Classical Heisenberg spins on the oblique lattice, with J₁, J₂, J₃ and J₄

The infinite oblique lattice consists of the integer points (x, y), with metric R² = 3x² + 2xy + 4y². Each site has a classical unit vector S in three dimensions, and H = Σ J Sᵢ·Sⱼ, counting each pair once, with couplings labelled by symmetry class.

class | R² | example | pairs per site
1 | 3 | (0,0) to (1,0) | 1
2 | 4 | (0,0) to (0,1) | 1
3 | 5 | (1,0) to (0,1) | 1
4 | 9 | (0,0) to (1,1) | 1

Bound the ground-state energy per site, E₀, for (J₁, J₂, J₃, J₄) = (20, 3, −4, 6), (−3, 2, −1, −1), (5, 2, 1, −1) and (−6, 1, −4, −2).

Decimal bounds are rounded outwards (lower ones down, upper ones up). The field that saturates the spins is rounded up, and gaps come from the printed bounds.

The Luttinger–Tisza method relaxes |S| = 1 on every site to ⟨|S|²⟩ = 1 on average. The energy is then a quadratic form in Fourier modes, so E₀ ≥ min λ(k), where λ is Λ = ½ Σ J e^(ik·r), summed over the separations r. Here k·r = ux + vy.
Λ = J₁ cos u + J₂ cos v + J₃ cos(u−v) + J₄ cos(u+v)

Symmetric points of the zone give:
k₁ = (0°, 0°): J₁ + J₂ + J₃ + J₄
k₂ = (180°, 0°): J₂ − J₁ − J₃ − J₄
k₃ = (0°, 180°): J₁ − J₂ − J₃ − J₄
k₄ = (180°, 180°): J₃ + J₄ − J₁ − J₂

For (20, 3, −4, 6), in terms of each class's mean C = ⟨Sᵢ·Sⱼ⟩, the energy per site is E = 20C₁ + 3C₂ − 4C₃ + 6C₄ ≥ −33. A squared sum of the spins a, b, c, … of a cluster is never negative, and averaging it over the cluster's symmetry images constrains these means. Brackets give the classes of its pairs. Elaborate squares can do better than simple ones, but are listed only where they match the best bound from λ.
On the triangle a (0,0), b (1,0), c (1,1) [ab in class 1; bc in 2; ac in 4], L₁ = ⟨|a + b + c|²⟩ = 3 + 2C₁ + 2C₂ + 2C₄ ≥ 0.
On the triangle a (0,0), b (1,0), c (0,1) [ab in 1; ac in 2; bc in 3], ⟨|a + 2b − c|²⟩ = 6 + 4C₁ − 2C₂ − 4C₃, so L₂ = 3 + 2C₁ − C₂ − 2C₃ ≥ 0.
On the sites of L₂, L₃ = ⟨|a + b − c|²⟩ = 3 + 2C₁ − 2C₂ − 2C₃ ≥ 0. So E + 25 = 3L₁ + L₂ + L₃ + 10(1 + C₁) ≥ 0.
In floating point, λ = 25, −19, 15, −21 at the symmetric points. The least found is −22.5219, at k = (153.6°, 105.2°). A grid of N steps along each reciprocal period misses at most B(2π/N)²/8, where B sums bounds on Λ's second derivatives in those phases. With B = 43, the grids N = 8, 64, 8192 (refined only where needed, in interval arithmetic) have the least λ = −21.2132, −22.5082, −22.5219, and so prove E₀ ≥ −24.6, −22.561, −22.5220.
Coplanar spins at azimuth k·r on the site at r, with k = (153.6°, 105.2°), all at polar angle 90° (as whenever none is given), have C = (−0.895712, −0.262189, 0.663926, −0.194234) and E ≤ −22.5219. So −22.5220 ≤ E₀ ≤ −22.5219. Relative to the size of the upper bound, the gaps were 47% (bonds), 11% (squares) and 0.00044% (Luttinger–Tisza, all from the grid and rounding). The lower bound used only ⟨|S|²⟩ = 1, so it holds for every mode. The uniform mode has eigenvalue 25, so at magnetization M, E ≥ −22.5220 + 47.522M², and a field h ≥ 95.05, which adds −hM, saturates the spins.

For (−3, 2, −1, −1), E = −3C₁ + 2C₂ − C₃ − C₄ ≥ −7.
On the parallelogram a (0,0), b (1,0), c (0,1), d (1,1) [ab, cd in 1; ac, bd in 2; bc in 3; ad in 4], ⟨|a − b + c − d|²⟩ = 4 − 4C₁ + 4C₂ − 2C₃ − 2C₄, so L₄ = 2 − 2C₁ + 2C₂ − C₃ − C₄ ≥ 0. So E + 3 = L₄ + (1 − C₁) ≥ 0.
Here λ = −3, 7, −3, −1 at the symmetric points. The least found is −3, at k₁ and k₃.
Collinear spins with k = (0°, 180°) have C = (1, −1, −1, −1) and E = −3. So E₀ = −3. The gaps were 133% (bonds) and 0 (squares).

For (5, 2, 1, −1), E = 5C₁ + 2C₂ + C₃ − C₄ ≥ −9.
On the sites of L₂, ⟨|2a + b + c|²⟩ = 6 + 4C₁ + 4C₂ + 2C₃, so L₅ = 3 + 2C₁ + 2C₂ + C₃ ≥ 0. So E + 7 = L₅ + 3(1 + C₁) + (1 − C₄) ≥ 0.
Here λ = 7, −3, 3, −7 at the symmetric points. The least found is −7, at k₄.
Collinear spins with k = (180°, 180°) have C = (−1, −1, 1, 1) and E = −7. So E₀ = −7. The gaps were 29% (bonds) and 0 (squares).

For (−6, 1, −4, −2), E = −6C₁ + C₂ − 4C₃ − 2C₄ ≥ −13. Better, E + 11 = (1/2)L₄ + 5(1 − C₁) + (7/2)(1 − C₃) + (3/2)(1 − C₄) ≥ 0.
Here λ = −11, 13, −1, −1 at the symmetric points. The least found is −11, at k₁.
Collinear spins with k = (0°, 0°) have C = (1, 1, 1, 1) and E = −11. So E₀ = −11. The gaps were 18% (bonds) and 0 (squares).